Casimir bounds for Cu₃Fe as a butterfly

Sites 1, 2, 3 are Cu²⁺ (s = 1/2); site 4 is Fe³⁺ (s = 5/2). H = Σ J Sᵢ·Sⱼ over 5 bonds (model values, cm⁻¹):
J = 40 on 1–4, 2–4
J = 20 on 1–3, 2–3
J = −10 on 1–2
Bound E₀, the lowest of its 48 energies, by splitting H into solvable pieces.

Bounds are rounded outwards (lower ones down, upper ones up). Gaps, the slack and its shares come from the printed numbers.

If H is a sum of pieces, E₀ is at least the sum of their lowest eigenvalues. S(A) sums the spins on the sites A, so S(A)² = Σ s(s+1) + 2Σ Sᵢ·Sⱼ. Two such spins of sizes a and b, coupled to c (written a ⊗ b → c), have S(A)·S(B) = [c(c+1) − a(a+1) − b(b+1)]/2. Images are under (1 2).

Minimizing each bond, E₀ ≥ −10×(1/2)×(1/2) − 2×20×(1/2)×(1/2 + 1) − 2×40×(1/2)×(5/2 + 1) = −172.5. That would need S₁·S(3,4) = −0.75 − 1.75 = −2.5, below its minimum −2.

A star is a site with some of its neighbours. A linear program shares the couplings among stars:
  20 S₁·S(3,4) ≥ −20×(1/2)×(3 + 1) = −40; likewise S₂·S(3,4)
  20 S₄·S(1,2) ≥ −20×1×(5/2 + 1) = −70
  −10 S₁·S₂ ≥ −10×(1/2)×(1/2) = −2.5
Pairs in several pieces get their full J: 2×20 = 40 on 1–4 (and pairs equivalent by symmetry). So E₀ ≥ −2×40 − 70 − 2.5 = −152.5. Triangles such as S(1,2,3)² gain nothing. Bicliques such as S(1,2)·S(3,4) gain nothing.

Any state's mean energy bounds E₀ from above. A collinear state with 3, 4 down satisfies every bond and gives −2×50 − 2×5 − 2.5 = −112.5. In a coupled state Sᵢ acts as gᵢS(A) (projection theorem), with g = 1 at first. Joining A to B adds the energy K times the product S(A)·S(B), where K = Σ J gᵢgⱼ over the bonds between them:
  Align S(1,2) to 1: g = 1/2, inner bonds −10×0.25 = −2.5.
  Align S(3,4) to 3: g = 1/6 for s = 1/2 and 5/6 for s = 5/2.
  S(1,2) with S(3,4), 1 ⊗ 3 → 2: product (6 − 2 − 12)/2 = −4, K = 2×20×(1/6)×(1/2) + 2×40×(1/2)×(5/6) = 110/3, energy −440/3.
So E₀ ≤ −2.5 − 440/3 = −895/6, with S = 2.

method | certified E₀ | relative gap to −150.6507
5 bonds | ≥ −172.50 | 15%
+ 10 stars | ≥ −152.50 | 1.2%
+ 2 triangles | ≥ −152.50 | 1.2%
+ 1 biclique | ≥ −152.50 | 1.2%
+ mixtures of S(A)², S(B)², S(A)·S(B) (<0.1 s) | ≥ −152.50 | 1.2%
SDP, ⟨O†O⟩ ≥ 0 for O linear in the spins (4 moments, <0.1 s) | ≥ −242.44 | 61%
SDP, O quadratic (8 moments, <0.1 s) | ≥ −150.6518 | <0.001%
collinear | ≤ −112.50 | 25%
coupled | ≤ −149.16 | 0.99%
diagonalization (blocks ≤ 3, <0.1 s) | −150.6508 to −150.6507 | 0

Uncertified ⟨Sᵢ·Sⱼ⟩, averaged over images, in the ground state (coupled state in brackets): 0.25 (0.25) on 1–2, −0.25 (−0.33) on 1–3, −1.72 (−1.67) on 1–4. The last split's slack, −150.6507 + 152.5 = 1.8493, divides among its pieces by how far their means in that state (from unrounded correlations) exceed their minima:
piece | mean | minimum | share with images
20 S₄·S(1,2) | −68.99 | −70 | 55%
20 S₁·S(3,4) | −39.58 | −40 | 45%
−10 S₁·S₂ | −2.5 | −2.5 | 0%

Diagonalization finds S = 2 for the ground state. It puts other total spins, led by 1, above −132.51, so at least 18.1407 cm⁻¹ higher.